The Neumann gap of a polyomino of 17 squares

· · A · · ·
· B C D E ·
F G H I J K
L M N O P ·
Q · · · · ·

With ∂ψ/∂n = 0 on the boundary of these 17 unit squares, the continuum −∇² has λ₁ = 0. Bound λ₂. Where is its eigenfunction steepest?

Bounds are rounded outwards (lower ones down, upper ones up). Widths come from the printed bounds.

Let m be the mean of ψ on a square. Over adjacent pairs, Σ(m − m′)² ≤ ∫|∇ψ|², and the variance within the squares is at most ∫|∇ψ|²/π². Adding the variances between and within them gives 1/λ₂ ≤ 1/a + 1/π², where a is the gap of the squares' graph Laplacian.

Dropping BG, DI, EJ, LM, MN, NO and OP leaves a tree. Join every pair of squares by its path. By Cauchy–Schwarz, 17/a is at most the largest total length of the paths through one link.

link | smaller side | sizes | each side's summed distances to it | total length
GH | FGLMQ | 5, 12 | 7, 22 | 5×12 + 12×7 + 5×22 = 254
HI | IJKOP | 5, 12 | 6, 23 | 5×12 + 12×6 + 5×23 = 247
CH | ABCDE | 5, 12 | 5, 24 | 5×12 + 12×5 + 5×24 = 240
FG | FLQ | 3, 14 | 3, 35 | 3×14 + 14×3 + 3×35 = 189
IJ | JKP | 3, 14 | 2, 36 | 3×14 + 14×2 + 3×36 = 178
FL | LQ | 2, 15 | 1, 49 | 2×15 + 15×1 + 2×49 = 143
CD | DE | 2, 15 | 1, 38 | 2×15 + 15×1 + 2×38 = 121
LQ | Q | 1, 16 | 0, 64 | 16 + 64 = 80
DE | E | 1, 16 | 0, 53 | 16 + 53 = 69
JK | K | 1, 16 | 0, 51 | 16 + 51 = 67
JP | P | 1, 16 | 0, 51 | 16 + 51 = 67
AC | A | 1, 16 | 0, 40 | 16 + 40 = 56
BC | B | 1, 16 | 0, 40 | 16 + 40 = 56
GM | M | 1, 16 | 0, 40 | 16 + 40 = 56
IO | O | 1, 16 | 0, 40 | 16 + 40 = 56
HN | N | 1, 16 | 0, 33 | 16 + 33 = 49

So a ≥ 17/254 and λ₂ ≥ 0.0664. The full Laplacian has the diagonal (1, 2, 4, 3, 2, 2, 4, 4, 4, 4, 1, 3, 3, 3, 3, 2, 1). With 0.271 taken off it, the pivots are 0.729, 1.73, 1.78, 2.17, 1.27, 1.73, 2.32, 2.07, 2.02, 1.67, 0.131, 1.56, −1.62, 9.82, 3.64, 1.41, 0.0031. Only M's is negative, so a > 0.271 and λ₂ ≥ 0.263. From above, try a bilinear ψ with these corner values:

  ·   ·  −2  −1   ·   ·   ·
  ·   5   1  −3 −11 −14   ·
 16  10   4  −4 −11 −16 −19
 17  14   6  −3 −11 −16 −19
 22  18   7  −3 −11 −14   ·
 23  24   ·   ·   ·   ·   ·

Summed from A to Q, ∫|∇ψ|² = (40 + 250 + 238 + 340 + 106 + 168 + 352 + 448 + 340 + 150 + 54 + 196 + 588 + 544 + 384 + 106 + 112)/6 = 736, ∫ψ² = (70 + 1024 + 124 + 2062 + 6136 + 7392 + 2776 + 244 + 2062 + 6636 + 11052 + 11440 + 4848 + 382 + 1956 + 6136 + 17080)/36 = 6785/3 and ∫ψ = 3/4. Without its mean, ψ gives λ₂ ≤ 0.326. On triangles of diameter h, Crouzeix–Raviart elements with Liu's correction, and conforming linear ones, give these lower and upper bounds:

h | edges | lower | upper | width/upper | time
1 | 113 | 0.285 | 0.325 | 12% | 10 ms
1/2 | 430 | 0.296 | 0.311 | 4.8% | 20 ms
1/4 | 1676 | 0.3007 | 0.3062 | 1.8% | 50 ms
1/8 | 6616 | 0.3023 | 0.3045 | 0.72% | 0.4 s (also bounding λ₃ to λ₆)

As the last mesh also gives λ₃ ≥ 0.622, the level is simple. An accurate trial state spends these percentages of its kinetic energy in each square, uncertified:

 ·  ·  1  ·  ·  ·
 ·  5  6  6  2  ·
 4 10 10  7  4  1
 6 13 12  8  2  ·
 3  ·  ·  ·  ·  ·

G, M and N take 35% of it, on 18% of the area.